Two qubits, and one mode with transverse coupling

With Pauli matrices X, Y, Z and an untruncated oscillator a, in units of a's quantum,
H = 0.25(Z₁ + Z₂) + a†a + (X₁ − X₂)(a + a†).
Bound the ground energy E from below, by sums of squares and by constraints on the ground state's moments.

Bounds are rounded outwards (lower ones down, upper ones up). Gaps and percentages come from the printed numbers, unless stated otherwise.

H is real and commutes with Z₁Z₂(−1)^(a†a) and the relabelling (2 → 1, 1 → 2, a → −a). A Ritz state with up to 20 quanta gives E ≤ −4.016688, which is S ≈ 3.52 below the uncoupled level at −0.500. Dropping the square A†A with A = X₁ − X₂ + a leaves −2 + 0.25(Z₁ + Z₂) + 2X₁X₂, so E ≥ −4.0616, a gap of 0.013 S.

Any other squares A†A may be dropped too, if what remains acts on the qubits alone. Letting A combine a, a† and qubit operators of the same symmetry gives −4.0242, closing 83% of that gap. Further terms in A, the best pair first, with the runners-up in brackets:
X₁X₂a and X₁X₂a†: −4.0177, 98% closed (in their place, the pair with Z₁Z₂a would reach about −4.0209 and that with Y₁Y₂a −4.0209).

Allowing every A that is linear in the oscillator is the same as minimizing ⟨H⟩ over moments of degree 2 with all ⟨A†A⟩ ≥ 0, and gives −4.01766. An eigenstate also has ⟨[H, O]⟩ = 0, which that optimum violates. Of the most violated cases, these four gain most, with shares from unrounded bounds:
[H, X₁Z₂a] = −Z₂ + iX₁Y₂ − X₁Z₂a + 0.5iY₁Z₂a + 2i(X₁Y₂a² + X₁Y₂a†a) has the mean −0.10. Imposed alone, it closes 38% of what is left.
[H, iY₁a] = −Z₁ + iY₁X₂ + 0.5X₁a − iY₁a − 2(Z₁a² + Z₁a†a) has the mean 0.10. Imposed alone, it closes 9.0% of what is left.
[H, X₁X₂a²] = 2(X₁a − X₂a) − 2X₁X₂a² + 0.5i(X₁Y₂a² + Y₁X₂a²) has the mean −0.031. Imposed alone, it closes 3.0% of what is left.
[H, X₁a] = −1 + X₁X₂ − X₁a + 0.5iY₁a has the mean −4.0e-4. Imposed alone, it closes under 1% of what is left.
A ground state has ⟨O†[H, O]⟩ ≥ 0 as well, since O cannot lower its energy. One case limits the fourth moment:
O = a²: ⟨2(X₁a†²a − X₂a†²a) + 2a†²a²⟩ ≤ 0.

In the table O runs over the products whose commutator fits the degree, and ⟨Oᵢ†[H, Oⱼ]⟩ is a positive matrix.
constraints | moments | lower bound | gap/S | time
degree 2: squares | 19 | −4.01766 | 2.8e-4 | 20 ms
and [H, O] | 19 | −4.01694 | 7.2e-5 | 20 ms
and O†[H, O] | 19 | −4.01686 | 4.9e-5 | 30 ms
degree 4: squares alone | 44 | −4.01766 | 2.8e-4 | 30 ms
and O†[H, O] for O = a² | 44 | −4.01708 | 1.1e-4 | 30 ms
and [H, O] | 44 | −4.01680 | 3.2e-5 | 40 ms
and O†[H, O] | 44 | −4.016727* | 1.1e-5 | 90 ms
*Proved, but the solver was too inaccurate to tell whether these constraints give more.
Squares of degree 4 alone gain nothing, as their quartic terms cannot cancel. The solver's residuals are bounded with the ground state's ‖aᵏψ‖ ≤ 2ᵏ, which follows from taking those powers for O. Maximizing ⟨H⟩ under the last row's constraints gives E ≤ −4.016651 with no trial state.

With ⟨H⟩ held below the Ritz bound, the sixth row encloses these moments of the equal mixture of ground states:
moment | first row's optimum (uncertified) | proved
⟨Z₁⟩ | −0.071 | [−0.069, −0.066]
⟨X₁a⟩ | −1.990 | [−1.992, −1.989]
⟨a²⟩ | 3.980 | [3.978, 3.983]
⟨a†a⟩ | 3.978 | [3.975, 3.981]